Moment bounds for a linear bridge between formally t₂g⁴ and t₂g⁵ ions

The cluster has eight orbitals and 13 electrons, with model parameters in eV:
- ions A and B: orbitals xz, yz and xy at ε = −5, with yz raised by 1; U = 3, J = 0.5
- ligand L: orbitals x and y at ε = 0; no interaction
Each atom has Σ εᵢnᵢ + U Σ nᵢ↑nᵢ↓, plus Kanamori's (U − 5J/2)nᵢnⱼ − 2J Sᵢ·Sⱼ + J(c†ᵢ↑c†ᵢ↓cⱼ↓cⱼ↑ + h.c.) for each pair of its orbitals. The hopping −t Σσ (c†ᵢσ cⱼσ + h.c.) has t = 0.9 for A(xz)–L(x), A(yz)–L(y), B(xz)–L(x) and B(yz)–L(y).

E(S) is this finite model's lowest energy with total spin S, measured from −11.5 eV, the rounded minimum without hopping. Do high-degree operators on single atoms or bilinears between atoms give the better lower bound?

Bounds are rounded outwards (lower ones down, upper ones up). Gaps and percentages come from the printed numbers, and those marked ≤ are rounded up.

Writing n(s) for n electrons with spin s, the interacting atoms have these lowest energies at and near their fillings:
- A and B: 3(1/2) at −8.618; 3(3/2) at −9.5; 4(0) at −7.186; 4(1) at −7.5; 5(1/2) at −4; 6(0) at 2

Without hopping, a lowest state has 4(1) on A, 4(0) on L and 5(1/2) on B, at −7.5 − 4. With it, numerical eigenvectors give E(1/2) ≤ −0.69155 and E(3/2) ≤ −0.70719. For certified lower bounds we minimize ⟨H⟩ over symmetric moments that make ⟨X†Y⟩ positive semidefinite for X and Y in one list for the whole cluster, in a state annihilated by Σnᵢ − 13, by the total Sᶻ − S and S⁺, and by operators that lead to an impossible sector. The list always has 1, c, c† and the bilinears within each atom.

One route adds the bilinears between atoms, which gives the D, Q and G conditions. The other makes each interacting atom's density matrix positive, and adds the spin-½ parts of its cubic operators c†cc and quintic ones c†c†ccc, with adjoints, in which just one orbital, a hopping one, appears an odd number of times. For example, with A's orbitals numbered in order, the commutator of c₁↑ with that atom's energy is −5c₁↑ + 3n₁↓c₁↑ + 1.5n₂↑c₁↑ + 2n₂↓c₁↑ − 0.5S⁻₂c₁↓ + 0.5c†₁↓c₂↓c₂↑ + 1.5n₃↑c₁↑ + 2n₃↓c₁↑ − 0.5S⁻₃c₁↓ + 0.5c†₁↓c₃↓c₃↑. Spin dressing adds Sᶻc↑ + S⁻c↓, with an ion's spin and another atom's hopping electron.

constraints | moments for each S | seconds | E(1/2) ≥ | E(3/2) ≥ | gap/|E(3/2)|
atomic density matrices | 208, 208 | 0.3 | −1.169 | −0.7490 | 5.9%
those + cubic | 376, 376 | 1.5 | −0.861 | −0.7089 | 0.24%
those + cubic + quintic | 1820, 1820 | 61 | −0.827 | −0.7089 | 0.24%
DQG | 366, 366 | 0.8 | −0.795 | −0.70720 | ≤0.01%
DQG + atomic density matrices | 426, 426 | 2.3 | −0.7330 | −0.70720 | ≤0.01%
both routes | 1982, 1982 | 95 | −0.7168 | −0.70720 | ≤0.01%
both + spin dressing | 2345, 2345 | 143 | −0.6977 | −0.70720 | ≤0.01%

For the quartet, which hopping takes down to −0.707 eV, DQG ends within 0.01 meV, while the atomic route leaves 1.71 meV. The trial states put the doublet 15.64 meV above the quartet, and the table proves at least 9.49 meV. These are some uncertified optimal moments for S = 3/2, each rounded on its own, where a hop is Σσ (c†c + h.c.).

mean of | first row | with cubic | DQG | last row | trial state, symmetrized
electrons in A(xz) | 1.548 | 1.546 | 1.547 | 1.547 | 1.547
electrons in A(yz) | 1.032 | 1.027 | 1.026 | 1.026 | 1.026
electrons in A(xy) | 2.000 | 2.000 | 2.000 | 2.000 | 2.000
electrons in L(x) | 1.904 | 1.906 | 1.906 | 1.906 | 1.906
electrons in L(y) | 1.935 | 1.949 | 1.949 | 1.949 | 1.949
spin squared on A | 1.275 | 1.289 | 1.290 | 1.290 | 1.290
hop A(xz)–L(x) | 0.416 | 0.413 | 0.412 | 0.412 | 0.412
hop A(yz)–L(y) | 0.348 | 0.311 | 0.309 | 0.309 | 0.309
spin product of A and B | 0.465 | 0.463 | 0.459 | 0.459 | 0.459

Scaling every hopping changes the comparison as follows.

S | factor | E(S) ≤ | with cubic | gap | DQG | gap
1/2 | 0.25 | −0.0415 | −0.0553 | 33% | −0.260 | 527%
1/2 | 0.5 | −0.1677 | −0.2206 | 32% | −0.361 | 115%
1/2 | 2 | −2.7796 | −3.018 | 8.6% | −2.8030 | 0.84%
1/2 | 4 | −9.0585 | −9.228 | 1.9% | −9.0608 | 0.025%
3/2 | 0.25 | −0.048278 | −0.048346 | 0.14% | −0.1252 | 159%
3/2 | 0.5 | −0.18930 | −0.18962 | 0.17% | −0.2095 | 11%
3/2 | 2 | −2.35740 | −2.3648 | 0.31% | −2.35742 | ≤0.01%
3/2 | 4 | −6.67946 | −6.6988 | 0.29% | −6.67947 | ≤0.01%